A few dressed operators in place of all of T1 and T2: 6 electrons in 5 orbitals of the molecule NN=CC=S with the three bonds at C4 in one plane

The molecule C₂H₄N₂S (SMILES NN=CC=S, with its heavy atoms numbered from the left), with the three bonds at C4 in one plane. Bond lengths in Å: C3–C4 1.41; C4–S 1.63. We keep 6 electrons in 5 atom-centred combinations of RHF/6-31G orbitals, and freeze the other 40. They are 1 = sp(C3→C4), 2 = sp(C4→C3), 3 = p(C4), 4 = p(S), 5 = p′(S).

H = Σ h_pq E_pq + ½ Σ (pq|rs)(E_pq E_rs − δ_qr E_ps), where E_pq = a_p†a_q + b_p†b_q, and a and b annihilate up and down electrons. Our bounds are for this finite model, defined by these rounded integrals, with h_pq = h_qp, (pq|rs) = (qp|rs) = (rs|pq) and all others zero. All energies are in millihartree.
h11 = −1972, h22 = −2278, h33 = −2058, h44 = −1976, h55 = −1992, h12 = −572, h15 = 19, h25 = −73, h34 = −90
(11|11) = 840, (11|22) = 531, (11|33) = 400, (11|44) = 217, (11|55) = 211, (22|22) = 829, (22|33) = 599, (22|44) = 268, (22|55) = 267, (33|33) = 576, (33|44) = 271, (33|55) = 264, (44|44) = 460, (44|55) = 412, (55|55) = 467
(12|12) = 15, (13|13) = 3, (14|14) = 2, (23|23) = 63, (24|24) = 1, (25|25) = 3, (34|34) = 4, (35|35) = 1, (45|45) = 26
(11|12) = 20, (11|15) = −4, (11|25) = −10, (11|34) = −16, (22|12) = 21, (22|15) = −3, (22|25) = −18, (22|34) = −18, (33|12) = −1, (33|15) = −2, (33|25) = −6, (33|34) = −11, (44|12) = −1, (44|15) = 3, (44|25) = 3, (44|34) = −1, (55|12) = −1, (55|15) = 3, (55|25) = 4, (55|34) = −1
(12|15) = −1, (12|25) = −1, (12|34) = 1, (13|14) = −1, (14|23) = 3, (23|24) = −4, (23|35) = −2, (23|45) = 2, (24|35) = 1, (25|34) = 2

Can we bound the energy E of the lowest singlet to within 0.1 with a few well-chosen sums of cubic operators? The variational 2-RDM (two-electron reduced density matrix) lower bound, or bootstrap, is a semidefinite program. Its unknowns are the one- and two-body moments (expectation values), and it minimizes ⟨H⟩ under conditions that the true state meets. The moments that it finds, the minimizer, need not be those of any state. They can be taken real, and averaged over spin rotations and the changes of orbitals' signs that leave H unchanged. We start with the sum rules ⟨N⟩ = 6, ⟨E_pq N⟩ = 6⟨E_pq⟩ and ⟨S²⟩ = 0, and with ⟨O†O⟩ ≥ 0 for every O that removes two electrons (the P condition), adds two (Q) or moves one (G). The three-index conditions T1 and T2 are large, so we impose them only on a few chosen operators, such as eigenvectors of their matrices at the current minimizer. Each can give a separate inequality, or a row of a small matrix, which covers their combinations too. At each step we try further conditions, shortlist them by their results, and from that list keep the cheapest that meets the target, or else the cheapest that gains at least three quarters as much as the best.

For orbital 1, say, α1 = a1†a1, β1 = b1†b1, α1′ = 1 − α1, n1 = E11, m1 = 2 − n1, q1 = n1 − 1, S1 is its spin, and s1 projects on single occupation. A configuration lists the number of electrons in each orbital. The upper bound comes from a trial state, here the lowest singlet eigenvector, at −8422.982. Its main configurations, with their weights rounded down, are 11112 34.1%, 11022 18.4%, 20112 13.4%, 02112 12.5%, 02022 7.9%, 20022 6.2%. Numbers are computed in floating point unless they are called proved. Proved bounds are rounded outwards. Unproved energies and gains can be off by 1 in their last digit, as we round them so that they add up. Working uses the printed numbers, an expectation value given without working uses the unrounded moments, and a 0 may be a small number rounded.

Step 1. P, Q and G give −8424.260, which leaves a gap of 1.278. We show a few of the moments, rounded, in units of 10⁻⁴. We mostly pick ones that differ a lot from the trial state's, or that a test below depends on.
moment | meaning | trial state | minimizer
S1·S3 | spin correlation of sp(C3→C4) and p(C4) | −121 | −186
S1·S4 | spin correlation of sp(C3→C4) and p(S) | 115 | 184
S2·S3 | spin correlation of sp(C4→C3) and p(C4) | 116 | 185
S2·S4 | spin correlation of sp(C4→C3) and p(S) | −121 | −187
S3·S4 | spin correlation of p(C4) and p(S) | −4565 | −4586
E32² | a pair from sp(C4→C3) to p(C4) | −77 | −88
E32E42 | electrons from sp(C4→C3) to p(C4) and from sp(C4→C3) to p(S) | 53 | 175
Against the trial state, the minimizer changes the terms of H that move no electrons by −2.42. Among the others, it saves most on moving two electrons from sp(C4→C3) to p(C4) and p(S) (−0.10), then a pair from sp(C4→C3) to p(C4) (−0.07), then a pair from sp(C3→C4) to sp(C4→C3) (−0.04).

Erdahl's T1 condition is ⟨O†O + OO†⟩ ≥ 0 for any sum O of products of three annihilators. The three-body terms cancel. T2 is like T1, but for products of a creator followed by two annihilators.
We count one eigenvector for each spin multiplet, and mark the quartets with a star. T1's lowest eigenvalues are −16, −15, −13, −13, −9.4, −8.4, −7.6, −7.4, −1.9. T2's lowest eigenvalues are −28, −26, −26, −25, −23, −23, −23, −22, −16. The lowest eigenvector of T2 begins 0.40 a3†b3a2 + 0.38 a4†b3a1 − 0.34 a3†b4a2 − 0.30 a4†b4a1 + 0.27 b4†b3b1. These terms carry 58% of its weight, and on their own give ⟨O†O + OO†⟩ = 425, so the small terms are what makes it negative.

To find the numbered tests, we scan thousands of simple three-index inequalities at the minimizer, and pick a few that it breaks, favouring short ones with a large estimated gain.

(1) This tests the spins and occupations of sp(C3→C4), p(C4) and p(S) with the T2 operators u = b4†a3a4 and v = b1†a1a3, writing (u,v) for ⟨u†v + vu†⟩.
(u,u) = ⟨α3α4β4′ + α3′α4′β4⟩ = ⟨½ s4 + ⅔ S3·S4⟩ = ½(6118) + ⅔(−4586) ≈ 1.7
(v,v) = ⟨α1β1′α3 + α1′β1α3′⟩ = ⟨½ s1 + ⅔ S1·S3⟩ = ½(5704) + ⅔(−186) = 2728
(u,v) = ⟨a1†b4†b1a4⟩ = ⟨−⅔ S1·S4⟩ = −⅔(184) ≈ −123
For O = 20u + v, (O,O) = 400(1.7) + 2728 + 40(−123) = −1512, which is impossible. The trial state gives 1135. Mixing in 1512/2647 ≈ 57% of the trial state would repair it, so alone it can close at most that much of the gap.

T2′ extends T2 by letting each of its two squares add its own single annihilators, on any of the same orbitals, to O. Three sets in braces give the orbitals for each of O's three factors. Eigenvectors halfway to the trial state are taken at the mean of its moments and the minimizer's.
A condition's cost is its number of Lagrange multipliers: one for an equation or inequality, and r(r + 1)/2 for each spin block with r rows, which makes 1000 for P, Q and G. Its gain is the rise in the bound when we add it and solve again.
To search for good orbitals for a type of condition, we estimate the gains of many choices, solve with up to three of the most promising, and list the best. Other candidates may just take the orbitals of a numbered test. In all we solve with 13 conditions, and list 11.
condition | cost | gain
lowest T1 eigenvector | 1 | 0.363
lowest T2 eigenvector | 1 | 0.485
(1) alone | 1 | 0.111
7 lowest T1 eigenvectors as separate inequalities | 7 | 0.639
7 lowest T2 eigenvectors as separate inequalities | 7 | 0.696
12 lowest T1 eigenvectors as separate inequalities | 12 | 0.648
7 lowest T1 eigenvectors as one matrix | 28 | 0.796
7 lowest T2 eigenvectors as one matrix | 28 | 0.791
7 lowest T2 eigenvectors halfway to the trial state as one matrix | 28 | 0.938
T2′ on the commutators [H, a_p] | 120 | 0.000
T2 on {3,4}†{1,2}{1,2,5} | 157 | 0.654
We keep the 7 lowest T2 eigenvectors halfway to the trial state as one matrix, and the gap falls to 0.340.

Step 2.
moment | meaning | trial state | minimizer
q1q3 | excess electrons in sp(C3→C4) times excess electrons in p(C4) | 180 | 194
q2q4 | excess electrons in sp(C4→C3) times excess electrons in p(S) | 257 | 273
S3·S5 | spin correlation of p(C4) and p′(S) | −1 | −4
E15 | an electron from p′(S) to sp(C3→C4) | −1274 | −1280
E25 | an electron from p′(S) to sp(C4→C3) | 1270 | 1277

T1's lowest eigenvalues are −5.7, −5.1, −3.6, −3.5, −3.2, −2.1, −1.6, −1.1, −0.7. T2's lowest eigenvalues are −9.2, −9.0, −7.7, −7.5, −7.2, −7.0, −6.5, −6.2, −5.9*. The lowest eigenvector of T2 begins 0.36 a3†b2a2 − 0.32 b4†b2b1 − 0.32 a3†b1a1 − 0.30 a4†b3a3 + 0.26 a3†b4a4. These terms carry 49% of its weight, and on their own give ⟨O†O + OO†⟩ = 635.

We solve with 10 conditions, and list 9.
condition | cost | gain
7 lowest T1 eigenvectors as separate inequalities | 7 | 0.091
7 lowest T2 eigenvectors as separate inequalities | 7 | 0.099
9 lowest T1 eigenvectors as separate inequalities | 9 | 0.091
7 lowest T1 eigenvectors as one matrix | 28 | 0.122
7 lowest T1 eigenvectors halfway to the trial state as one matrix | 28 | 0.145
7 lowest T2 eigenvectors as one matrix | 28 | 0.109
7 lowest T2 eigenvectors halfway to the trial state as one matrix | 28 | 0.119
7 lowest T2 eigenvectors in one matrix with those kept | 105 | 0.167
T1 on {2,5}{1,2,3}{1,2,3} | 130 | 0.041
We keep the 7 lowest T1 eigenvectors halfway to the trial state as one matrix, and the gap falls to 0.195.

Step 3. The unit is now 10⁻⁵.
moment | meaning | trial state | minimizer
S2·S3 | spin correlation of sp(C4→C3) and p(C4) | 1159 | 1208
S2·S4 | spin correlation of sp(C4→C3) and p(S) | −1214 | −1258
E25 | an electron from p′(S) to sp(C4→C3) | 12698 | 12738
E45² | a pair from p′(S) to p(S) | −450 | −575
E41E32 | electrons from sp(C3→C4) to p(S) and from sp(C4→C3) to p(C4) | 806 | 658

T1's lowest eigenvalues are −28, −20, −20, −12, −9.1, −5.4, −3.4. T2's lowest eigenvalues are −41, −37, −34, −32, −30*, −29, −27, −26, −24. The lowest eigenvector of T2 begins 0.37 a2†a3b1 + 0.35 a1†a3b2 − 0.33 a2†a3b2 − 0.27 a1†a3b1 + 0.27 b4†b2b1. These terms carry 51% of its weight, and on their own give ⟨O†O + OO†⟩ = 545.

(2) This tests the amplitude for moving an electron from p′(S) to sp(C4→C3) with the T2 operators u = b4†a1a2, v = b4†a3a4 and w = b4†a1a5.
(u,u) = ⟨α1α2β4′ + α1′α2′β4⟩ = ⟨¼ + ¼ q1q2 − ¼ q1q4 − ¼ q2q4 + ⅓ S1·S2 + ⅓ S1·S4 + ⅓ S2·S4⟩ = 227
(v,v) = ⟨α3α4β4′ + α3′α4′β4⟩ = ⟨½ s4 + ⅔ S3·S4⟩ = 40
(w,w) = ⟨α1β4′α5 + α1′β4α5′⟩ = ⟨¼ + ¼ q1 − ¼ q4 − ¼ q1q4 − ¼ q1m5 + ¼ q4m5 + ⅓ S1·S4 + ⅓ S1·S5 + ⅓ S4·S5⟩ = 18768
(u,v) = ⟨a3†a4†a2a1⟩ = ⟨⅙ E31E42 − ⅙ E41E32⟩ = 18
(u,w) = ⟨a2†a5α1 − a2†a5β4⟩ = ⟨−⅙ E25 + ⅙ E25q1 − ⅓ E25q4 − ⅙ E15E21 − ⅙ E45E24⟩ = 2049
(v,w) = ⟨a3†a4†a5a1⟩ = ⟨⅙ E31E45 − ⅙ E41E35⟩ = 0
For O = 9u − 4v − w, (O,O) = 81(227) + 16(40) + 18768 − 72(18) − 18(2049) + 8(0) = −383, which is impossible. The trial state gives 625.

condition | cost | gain
lowest T2 eigenvector | 1 | 0.050
(2) with any coefficients | 6 | 0.004
7 lowest T1 eigenvectors as separate inequalities | 7 | 0.056
7 lowest T2 eigenvectors as separate inequalities | 7 | 0.079
7 lowest T2 eigenvectors as one matrix | 22 | 0.086
7 lowest T1 eigenvectors as one matrix | 28 | 0.063
7 lowest T1 eigenvectors halfway to the trial state as one matrix | 28 | 0.073
7 lowest T2 eigenvectors in one matrix with those kept | 92 | 0.095
7 lowest T1 eigenvectors in one matrix with those kept | 105 | 0.093
T2′ on the commutators [H, a_p] | 120 | 0.000
We keep the 7 lowest T2 eigenvectors in one matrix with those kept, and the gap falls to 0.100.

These three additions cost 148, and meet the target, to these digits. Leaving out each addition in turn would lose 0.000, 0.120 and 0.095. For comparison, P, Q and G would leave 0.058 with all of T1 at a cost of 875, or 0.002 with all of T2′ at a cost of 10455.

For the conditions that we kept, the Lagrange multipliers write H as a constant plus terms with nonnegative expectation values (a sum-of-squares certificate, too long to print). Rounding them and the trial state, checking in exact arithmetic and rounding the result outwards proves −8423.082 ≤ E ≤ −8422.981. Strictly, that window is slightly wider than the target.
Evaluating the certificate in the trial state shows where the remaining gap is, rounded so as to add up: 0.006 in P, 0.027 in Q, 0.035 in G, 0.011 in step 2's addition and 0.021 in step 3's addition. The other condition has under 0.001.